Intermediate Hamiltonians for a well behind a barrier

In the continuum in three dimensions, H = −∇² + V(r) (ħ = 1, mass ½), with V(r) = 12(r² − 2)e^(−r²/2). Bound the lowest level E with ℓ = 0 and with ℓ = 1, by splitting off a solvable Coulomb Hamiltonian H₀ and projecting the rest on N functions. Errors, in brackets, are relative to the binding energy.

Bounds are rounded outwards (lower ones down, upper ones up), and the Sturmians' κ and Z in the safe direction. Errors come from the printed numbers.

Write H = H₀ + W with W > 0. By Cauchy–Schwarz, W ≥ Σ|i⟩(B⁻¹)ᵢⱼ⟨j| for any N functions, where Bᵢⱼ = ⟨i|1/W|j⟩. Bazley takes H₀'s lowest eigenstates, so the levels are bounded below by those of an N×N matrix, but capped at the first level of H₀ that is left out. Ritz's upper bound uses ⟨i|W|j⟩ in place of B⁻¹. Integrals and eigenvalues are enclosed in interval arithmetic, and errors are measured from the middle of a validated node count's interval. The tables give that matrix's lowest eigenvalue, the cap, and the resulting bounds.

For ℓ = 0, −10.798972 < E < −10.798971. The base potential −10.5/r leaves W = 10.5/r + 12(r² − 2)e^(−0.5r²). H₀'s levels begin −441/16, −441/64 and −49/16, and its first two reduced radial functions are r e^(−21r/4) and (1 − 21r/8)r e^(−21r/8). In the first, ⟨1/W⟩ ≈ 0.1509354, whose inverse 6.62535 replaces ⟨W⟩ ≈ 33.4974. For N = 2, with normalized functions, B ≈ [[0.1509354, −0.1215756], [−0.1215756, 0.3475937]] and B⁻¹ ≈ [[9.22401, 3.22622], [3.22622, 4.00534]].
N | matrix's lowest | cap | lower | Ritz
1 | −20.94 | −441/64 | −21.0 (94%) | 6.0 (156%)
2 | −18.98 | −49/16 | −19.0 (76%) | −6.6 (39%)
3 | −18.65 | −441/256 | −18.7 (73%) | −7.4 (31%)
4 | −18.50 | −1.1025 | −18.5 (71%) | −7.7 (29%)
6 | −18.37 | −9/16 | −18.4 (70%) | −7.9 (27%)

The deeper base −46/r, tuned for N = 6, has the levels −529, −529/4 and −529/9. In its lowest state, ⟨1/W⟩ ≈ 0.001484944, whose inverse 673.426 replaces ⟨W⟩ ≈ 1034.14. For N = 2, with normalized functions, B ≈ [[0.001484944, −0.0005960878], [−0.0005960878, 0.006603411]] and B⁻¹ ≈ [[698.746, 63.0756], [63.0756, 157.131]].
N | matrix's lowest | cap | lower | Ritz
1 | 144.4 | −529/4 | −133 (1130%) | 506 (4790%)
2 | 1.27 | −529/9 | −58.8 (444%) | 10.8 (200%)
3 | −10.655 | −529/16 | −33.1 (207%) | −9.98 (7.6%)
4 | −10.943 | −21.16 | −21.2 (96%) | −10.66 (1.3%)
6 | −10.948 | −529/49 | −10.95 (1.4%) | −10.69 (1.0%)
The cap sets the lower bound on E at N = 1, 2, 3 and 4.

Bound Coulomb states are not complete, but the Sturmians Sₙ, which are r e^(−κr) times Laguerre polynomials orthonormal in the weight 1/r, are. With a base −Z/r, they make H₀ + κ² diagonal, with entries 2κ(n + 1) − Z for n = 0, 1, …. Projecting W on Sₙ/r then proves E ≥ −κ² if that diagonal plus B⁻¹ is positive, and no omitted entry is negative. Any Z ≥ 10 keeps W positive, and Z is taken about as large as the omitted entries allow. The Ritz column uses its own κ, at which −κ² is its result. For N = 1, κ = 3.356 and Z = 13.3 give the entries −6.588 and 0.124, and B⁻¹ ≈ 6.58884 lifts the first to 0.00084. For N = 2, κ = 3.2951 and Z = 19.7 give the entries −13.1098, −6.5196 and 0.0706. Then B ≈ [[0.074237238, −0.012403780], [−0.012403780, 0.078006731]], and the sum [[0.7281720, 2.200363], [2.200363, 6.649684]] has determinant 0.00052.
N | κ | Z | lower | Sturmian Ritz | time
1 | 3.356 | 13.3 | −11.27 (4.4%) | −8.8 (19%) | 0.2 s
2 | 3.2951 | 19.7 | −10.858 (0.55%) | −10.29 (4.7%) | 0.4 s
3 | 3.2892 | 26 | −10.819 (0.19%) | −10.736 (0.58%) | 0.7 s
4 | 3.28681 | 32 | −10.8032 (0.039%) | −10.747 (0.48%) | 1.0 s
6 | 3.286225 | 46 | −10.79928 (0.0029%) | −10.7975 (0.014%) | 1.7 s
From below, two Sturmians beat the best result with six bound states.

For ℓ = 1, −3.18364 < E < −3.18363. With the base −10.5/r, H₀'s levels begin −441/64, −49/16 and −441/256, and its first two reduced radial functions are r²e^(−21r/8) and (1 − 7r/8)r²e^(−7r/4). In the first, ⟨1/W⟩ ≈ 0.462421, whose inverse 2.16253 replaces ⟨W⟩ ≈ 4.33869. For N = 2, with normalized functions, B ≈ [[0.462421, 0.127177], [0.127177, 0.235563]] and B⁻¹ ≈ [[2.53962, −1.37110], [−1.37110, 4.98539]].
N | matrix's lowest | cap | lower | Ritz
1 | −4.728 | −49/16 | −4.73 (49%) | −2.55 (20%)
2 | −4.638 | −441/256 | −4.64 (46%) | −2.74 (14%)
3 | −4.596 | −1.1025 | −4.60 (44%) | −2.77 (13%)
4 | −4.575 | −49/64 | −4.58 (44%) | −2.79 (12%)
6 | −4.557 | −441/1024 | −4.56 (43%) | −2.79 (12%)

The deeper base −28/r, tuned for N = 6, has the levels −49, −196/9 and −49/4. In its lowest state, ⟨1/W⟩ ≈ 0.0178050, whose inverse 56.1640 replaces ⟨W⟩ ≈ 77.3162. For N = 2, with normalized functions, B ≈ [[0.017805015, −0.0070692454], [−0.0070692454, 0.041393535]] and B⁻¹ ≈ [[60.24924, 10.28945], [10.28945, 25.91561]].
N | matrix's lowest | cap | lower | Ritz
1 | 7.16 | −196/9 | −21.8 (585%) | 28.4 (992%)
2 | −3.19296 | −49/4 | −12.25 (285%) | −3.169 (0.46%)
3 | −3.19312 | −7.84 | −7.84 (146%) | −3.170 (0.43%)
4 | −3.1938 | −49/9 | −5.45 (71%) | −3.173 (0.33%)
6 | −3.1938 | −49/16 | −3.194 (0.33%) | −3.1743 (0.29%)
The cap sets the lower bound on E at N = 1, 2, 3 and 4.

With Sturmians, the entries are 2κ(n + 2) − Z. For N = 1, κ = 2 and Z = 11.9 give the entries −3.9 and 0.1, and B⁻¹ ≈ 3.92211 lifts the first to 0.022. For N = 2, κ = 1.877 and Z = 15 give the entries −7.492, −3.738 and 0.016. Then B ≈ [[0.1233412, 0.04218346], [0.04218346, 0.09097298]], and the sum [[2.14367, −4.46798], [−4.46798, 9.32604]] has determinant 0.029.
N | κ | Z | lower | Sturmian Ritz | time
1 | 2 | 11.9 | −4.00 (26%) | none found | 0.1 s
2 | 1.877 | 15 | −3.53 (11%) | none found | 0.3 s
3 | 1.827 | 18.2 | −3.34 (4.9%) | −2.85 (10%) | 0.8 s
4 | 1.805 | 21 | −3.259 (2.4%) | −2.85 (10%) | 1.1 s
6 | 1.7869 | 28 | −3.1931 (0.30%) | −3.111 (2.3%) | 1.8 s
From below, six Sturmians beat the best result with six bound states.